A particle in a polyiamond of 23 triangles

▼A ▲B ·· ▲C ·· ·· ·· ··
▲D ▼E ▲F ▼G ▲H ▼I ▲J ▼K
▼L ▲M ▼N ▲O ▼P ▲Q ·· ··
▲R ▼S ▲T ▼U ▲V ▼W ·· ··

These equilateral triangles of side 1 are joined along their common edges. Bound the lowest eigenvalue λ₁ of the continuum −∇² with hard walls. Which corners limit the accuracy?

Bounds are rounded outwards (lower ones down, upper ones up), and the tabulated levels μ are rounded down. Gaps come from the printed bounds.

The area is 23√3/4, so Faber–Krahn gives λ₁ ≥ 1.824. Along the three lattice directions, chord lengths ℓ are at most (4, 4, 4) in F; (4, 4, 3) in G and N; (4, 3, 3) in H, M, O, S and U. Each chord costs at least π²/ℓ², |∇ψ|² is 2/3 of the three squared derivatives' sum, and no triangle, listed or not, has a smaller Σ1/ℓ² than the first, so λ₁ ≥ (2π²/3)(1/16 + 1/16 + 1/16) ≥ 1.233.

Crouzeix–Raviart functions are linear on each triangle and match only at edge midpoints. Their lowest level μ obeys μu = 16u − 4s, where s sums u over the other edges of an edge's two triangles. By Collatz–Wielandt, the largest s/u for any positive u on the 26 inner edges bounds μ from below:

edge | u | s | s/u ≤
AB | 6 | 21 | 3.500
BE | 21 | 6 + 23 + 44 = 73 | 3.477
CG | 26 | 49 + 42 = 91 | 3.500
DE | 23 | 21 + 15 + 44 = 80 | 3.479
DL | 15 | 23 + 29 = 52 | 3.467
EF | 44 | 21 + 23 + 49 + 59 = 152 | 3.455
FG | 49 | 26 + 44 + 59 + 42 = 171 | 3.490
FN | 59 | 44 + 49 + 52 + 60 = 205 | 3.475
GH | 42 | 26 + 49 + 28 + 44 = 147 | 3.500
HI | 28 | 42 + 44 + 9 = 95 | 3.393
HP | 44 | 42 + 28 + 52 + 31 = 153 | 3.478
IJ | 9 | 28 + 3 = 31 | 3.445
JK | 3 | 9 | 3.000
LM | 29 | 15 + 52 + 34 = 101 | 3.483
MN | 52 | 59 + 29 + 34 + 60 = 182 | 3.500
MS | 34 | 29 + 52 + 16 + 22 = 119 | 3.500
NO | 60 | 59 + 52 + 52 + 47 = 210 | 3.500
OP | 52 | 44 + 60 + 47 + 31 = 182 | 3.500
OU | 47 | 60 + 52 + 27 + 25 = 164 | 3.490
PQ | 31 | 44 + 52 + 12 = 108 | 3.484
QW | 12 | 31 + 11 = 42 | 3.500
RS | 16 | 34 + 22 = 56 | 3.500
ST | 22 | 34 + 16 + 27 = 77 | 3.500
TU | 27 | 47 + 22 + 25 = 94 | 3.482
UV | 25 | 47 + 27 + 11 = 85 | 3.400
VW | 11 | 12 + 25 = 37 | 3.364

So μ ≥ 16 − 4×7/2 = 2, from AB, CG, GH, MN, MS, NO, OP, QW, RS and ST. Liu's bound 1/λ₁ ≤ 1/μ + (0.1893h)² allows for what such functions miss on triangles of side h. With h = 1 it gives λ₁ ≥ 1.866. From above, take a continuous piecewise linear ψ with these values on the lattice with h = 1/2, where dots lie on the wall:

 ·   ·   ·       ·
   ·   1   ·   ·   ·
     ·   3   ·   4   ·   ·   ·   ·   ·
   ·   6  10  12  10   4   1   0   ·
 ·   6  13  18  17  11   ·   ·   ·
   ·   9  17  20  17   9   ·
     ·  11  16  16  12   5   ·
   ·   4   8  10   9   5   ·
 ·   ·   ·   ·   ·   ·   ·

With Σψ² = 3590 and Σψψ′ = 9090 over neighbouring pairs, λ₁ ≤ 32(10770 − 9090)/(10770 + 9090) ≤ 2.707. On finer meshes, the same two methods give:

h | edges | μ | lower | upper | gap/upper | time
1/2 | 121 | 2.314 | 2.267 | 2.697 | 16% | 7 ms
1/4 | 518 | 2.409 | 2.396 | 2.546 | 5.9% | 10 ms
1/8 | 2140 | 2.4455 | 2.442 | 2.497 | 2.2% | 30 ms
1/16 | 8696 | 2.459 | 2.458 | 2.480 | 0.89% | 0.3 s (also bounding λ₂ to λ₅)

The finest mesh also proves λ₂ ≥ ρ = 5.75. For a normalized trial state u of energy Λ < ρ and a field σ with div σ = −Λu, let η² = ∫|σ − ∇u|². Lehmann–Goerisch gives 1/λ₁ ≤ 1/Λ + ρη²/(Λ²(ρ − Λ)).

degree | triangles | η² | lower | upper Λ | gap/upper | time
2 | 92 | 0.0375 | 2.431 | 2.496 | 2.6% | 9 ms
4 | 92 | 0.0093 | 2.458 | 2.4751 | 0.69% | 10 ms
2 | 200, graded | 0.00562 | 2.4644 | 2.4743 | 0.40% | 10 ms
4 | 308, graded | 4.5×10⁻⁵ | 2.469190 | 2.469269 | 0.0032% | 30 ms

At a corner of angle θ, ψ grows as r to the power 180°/θ. With degree 4 and no grading, the small triangles that touch singular corners hold these shares of η²:

corner shared by | angle | exponent | share
BCEFG | 300° | 3/5 | 52.3%
HIJPQ | 300° | 3/5 | 33.9%
LMRS | 240° | 3/4 | 6.6%
CGHI | 240° | 3/4 | 5.2%
ABDE | 240° | 3/4 | 1.6%
the other five together | – | – | 0.1%

The rest of the mesh holds 0.3%.